Sturmian bounds for H₆⁵⁺ as a piece of the square lattice

Nuclei 1–6, each of charge 1, are fixed in the xy plane at (0,0), (1,0), (1,1), (2,1), (2,2) and (3,2), in units of 1.2. An electron in ℝ³, at distances r₁, …, r₆ from them, has H = −½Δ − 1/r₁ − … − 1/r₆ in atomic units. We enclose its ground energy E.

Bounds are rounded outwards (lower ones down, upper ones up), and the ratios Mv/v up for E's lower bound and down for its upper one. Gaps and percentages of −E come from the printed bounds.

The point group C₂h makes the sites within {1,6}, {2,5} and {3,4} equivalent. The table gives the distances Rᵢⱼ, the potential of the other charges Zⱼ, and ⟨H⟩ (rounded up) in each nucleus's own 1s orbital. Distances, overlaps and matrices are shown rounded, but used unrounded.
site | to 1 | to 2 | to 3 | to 4 | to 5 | to 6 | Σ Zⱼ/Rᵢⱼ | 1s energy
1 | 0 | 1.2 | 1.70 | 2.68 | 3.39 | 4.33 | 2.32 | −2.59
2 | 1.2 | 0 | 1.2 | 1.70 | 2.68 | 3.39 | 2.92 | −3.02
3 | 1.70 | 1.2 | 0 | 1.2 | 1.70 | 2.68 | 3.22 | −3.27
Site 3 gives E ≤ −3.27, and merging all 6 units of charge gives E ≥ −18.

In the inner product of −½Δ + k²/2, k/rᵢ = Σₙ Pᵢₙ/n, where Pᵢₙ projects on the n² Sturmians of shell n about site i (hydrogen orbitals, all with exponent k). So H ≥ −k²/2 exactly when K = Σ ZᵢPᵢₙ/n is at most k (Birman–Schwinger). Past shell N, replacing 1/n by 1/(N+1) raises K and gives a lower bound on E, while replacing it by 0 gives an upper bound. As Σₙ Pᵢₙ = 1, either leaves a finite matrix.

For N = 1, K ≤ 3 + ½Σ ZᵢPᵢ₁, and that sum's nonzero eigenvalues are those of Mᵢⱼ = S(Rᵢⱼ)Zⱼ, with the overlap S(R) = (1+kR)e^(−kR). For a positive v, the top one lies between the least and greatest (Mv)ᵢ/vᵢ (Collatz–Wielandt). At k = 3.6, S(1.2) = 0.071, S(1.70) = 0.016, S(2.68) = 0.00068 and the rest are under 0.0005. Here are M, with its columns summed over equivalent sites, and a v:
M | 1,6 | 2,5 | 3,4 | v | Mv/v
1 | 1.000 | 0.071 | 0.016 | 1 | 1.088
2 | 0.071 | 1.001 | 0.087 | 1 | 1.159
3 | 0.016 | 0.087 | 1.071 | 1 | 1.174
So K ≤ 3 + 1.174/2 ≤ 3.6, and E ≥ −6.48.
For the upper bound, K ≥ Σ ZᵢPᵢ₁. At k = 1.85, S(1.2) = 0.350, S(1.70) = 0.179, S(2.68) = 0.042, S(3.39) = 0.014 and S(4.33) = 0.0030. Here are M, with its columns summed over equivalent sites, and a v:
M | 1,6 | 2,5 | 3,4 | v | Mv/v
1 | 1.003 | 0.363 | 0.221 | 2 | 1.989
2 | 0.363 | 1.042 | 0.529 | 3 | 1.989
3 | 0.221 | 0.529 | 1.350 | 4 | 1.856
So K reaches 1.856 ≥ 1.85, and E ≤ −1.71125.

More shells, with k tuned, give these bounds in interval arithmetic. Only functions invariant under C₂h are needed, as the ground state is positive.
N | functions | tail 6/(N+1) | lower | upper | gap/(−E) | time
1 | 3 | 3 | −6.40 | −1.77 | 122% | 20 ms
2 | 12 | 2 | −4.42 | −2.64 | 47% | 10 ms
3 | 30 | 3/2 | −3.99 | −3.22 | 20% | 20 ms
4 | 60 | 6/5 | −3.88 | −3.56 | 8.4% | 20 ms
6 | 168 | 6/7 | −3.823 | −3.767 | 1.5% | 60 ms
8 | 360 | 2/3 | −3.815 | −3.796 | 0.50% | 0.2 s
12 | 1092 | 6/13 | −3.8105 | −3.8051 | 0.14% | 1.6 s
14 | 1680 | 2/5 | −3.8098 | −3.8062 | 0.095% | 3.8 s
From N = 8 to 14 the gap falls like N^−3.0. The upper bound passes site 3's −3.27 by N = 4. An uncertified Ritz calculation in 294 Gaussians gives −3.8085.

A cut only misprices the weight beyond it. Here, uncertified, are the N = 14 trial state's weights ⟨Pᵢₙ⟩ in percent, the Gaussians' ⟨1/rᵢ⟩ = −∂E/∂Zᵢ, and the same derivative of the N = 2 lower bound.
site | n=1 | 2 | 3 | 4 | 5 | 6 | n>6 | ⟨1/rᵢ⟩ | at N=2
1 | 3.0 | 11.0 | 23.5 | 26.6 | 18.3 | 9.2 | 8.4 | 0.511 | 0.880
2 | 15.9 | 27.6 | 29.1 | 17.1 | 5.9 | 2.0 | 2.4 | 0.797 | 1.13
3 | 37.0 | 37.4 | 18.2 | 5.0 | 1.1 | 0.4 | 0.9 | 1.11 | 1.35
So ⟨−½Δ⟩ ≈ −3.808 + 2×0.511 + 2×0.797 + 2×1.11 ≈ 1.0. Cutting only some sites from 8 shells to 2 drops the lower bound from −3.815 to −4.134 for {1,6} (8.4% of −E), −3.942 for {2,5} (3.3%) and −3.854 for {3,4} (1.0%).

Taking one nucleus away, with the others fixed, releases its repulsion less the rise in E:
removed | N | new E | repulsion lost | net energy released
1 | 12 | [−3.3613, −3.3574] | [2.3210, 2.3211] | [1.8686, 1.8762]
2 | 10 | [−3.1813, −3.1728] | [2.9232, 2.9233] | [2.286, 2.299]
3 | 10 | [−2.930, −2.919] | [3.2178, 3.2179] | [2.327, 2.342]
Losing nucleus 3 provably releases most among these.